Partition function of an Ising antiferromagnet on a bipyramid over a 10-gon

Spins σ = ±1 on sites a to l have H = −ΣJσσ′ over 30 bonds.
J = −1: ad, ae, af, ag, ah, ai, bc, bk, bl, cd, cl, el, fg, gl, hi, ij, il, jk, kl
J = −2: ab, ac, aj, ak, de, dl, ef, fl, gh, hl, jl
Bound ln Z at kT = 3.

Bounds are rounded outwards (lower ones down, upper ones up), and the gaps between them come from the printed numbers.

As a trial state, keep only the tree ac, aj, ak, bl, dl, ef, fl, gh, hi, hl, jl. Correlations multiply along it, with t₁ = tanh(1/3) = 0.3215 and t₂ = tanh(2/3) = 0.5828, so the other bonds' J⟨σσ⟩ are: ab via jl, 2t₁t₂²; ad via jl, t₂³; ae via jlf, −t₂⁴; af via jl, t₂³; ag via jlh, −t₂⁴; ah via jl, t₂³; ai via jlh, −t₁t₂³; bc via lja, −t₁t₂³; bk via lja, −t₁t₂³; cd via ajl, −t₂⁴; cl via aj, t₂³; de via lf, 2t₂³; el via f, −t₂²; fg via lh, t₂³; gl via h, −t₂²; ij via hl, t₁t₂²; il via h, −t₁t₂; jk via a, −t₂²; kl via aj, t₂³. Gibbs–Bogoliubov adds (−t₁t₂ − 3t₂² + 3t₁t₂² + 8t₂³ − 3t₁t₂³ − 3t₂⁴)/T to 12 ln 2 + 9 ln cosh(2/3) + 2 ln cosh(1/3), so ln Z ≥ 10.350. Retuning the tree's correlations gives 10.550, with jl moving most, to −0.89.

If a random tree contains each bond with probability ρ, then H is the mean of tree models with couplings J/ρ, and convexity bounds ln Z from above. With the three trees
ae, ag, ai, ak, bc, bk, de, dl, fl, gh, ij
af, ah, bl, cd, cl, de, fg, fl, il, jk, jl
ab, ac, ad, aj, ef, el, gl, hi, hl, jl, kl
equally likely, ln Z ≤ 12 ln 2 + (8/3) ln cosh(2) + (25/3) ln cosh(1) ≤ 15.466. Weighting all spanning trees by Π|J| makes ρ = |J| times the effective resistance: it runs from about 0.24 on el to about 0.56 on gh. The unrounded values give 15.303.

Any n sites can hold Σρ ≤ n − 1, and within that limit the best ρ evens out |J|/ρ. The densest part is the whole graph, with Σ|J| = 41 for eleven tree bonds. So ln Z ≤ 12 ln 2 + 11 ln cosh(41/33) ≤ 15.241, whatever the signs.

Splitting Z by the relative signs of some spins merges them into one, which feels the sum of their fields. Each line bounds one branch's ln Z with its own best ρ, after any constant ΣJσσ′/T among the merged spins.
d = e: field −2a − c − 2f − 3l; −2/3 + 11 ln 2 + 10 ln cosh(13/10) ≤ 13.743
d = −e: field −c + 2f − l; 2/3 + 11 ln 2 + 10 ln cosh(7/6) ≤ 13.953
d = e = l: field −2a − b − 2c − 4f − g − 2h − i − 2j − k; −5/3 + 10 ln 2 + 9 ln cosh(4/3) ≤ 11.632
d = e = −l: field −2a + b + g + 2h + i + 2j + k; 1/3 + 10 ln 2 + 7 ln cosh(25/21) + ln cosh(1) + ln cosh(2/3) ≤ 12.007
d = −e = l: field −b − 2c − g − 2h − i − 2j − k; 1/3 + 10 ln 2 + 8 ln cosh(7/6) + ln cosh(2/3) ≤ 12.001
d = −e = −l: field b + 4f + g + 2h + i + 2j + k; 1 + 10 ln 2 + ln cosh(4/3) + 7 ln cosh(25/21) + ln cosh(1) ≤ 13.173
The table sums Z over these branches and those of further splits, giving each its own retuned tree for the lower bound. The spins are picked greedily for the upper bound, in an untimed search. Gaps are relative to ln Z − 12 ln 2, which by enumeration is 2.675.
spins merged | ln Z ≥ | ln Z ≤ | gap | time
de | 10.650 | 14.547 | 146% | 0.2 s
del | 10.726 | 13.781 | 114% | 0.2 s
delj | 10.801 | 13.027 | 83% | 0.4 s
deljg | 10.871 | 12.337 | 55% | 0.6 s
deljga | 10.920 | 11.790 | 33% | 0.8 s
deljgab | 10.966 | 11.161 | 7.3% | 1 s
deljgabh | 10.992 | 10.993 | 0.037% | 0.2 s

Of 20 rings of 3 bonds, all are frustrated; of 65 rings of 4 bonds, none is frustrated. Enumeration gives the levels −21 (×4), −19 (×18), −17 (×34), −15 (×62), … and ln Z = 10.993. Bethe's choice ρ = 1 gives 11.637, which the bounds already show to be too high. At other temperatures, without branching, ln Z is bounded as follows.
T | tree ≥ | exact | reweighted ≤
12 | 8.45 | 8.52 | 8.85
6 | 8.84 | 9.07 | 10.32
3/2 | 16.35 | 16.57 | 28.11
3/4 | 29.63 | 29.69 | 55.37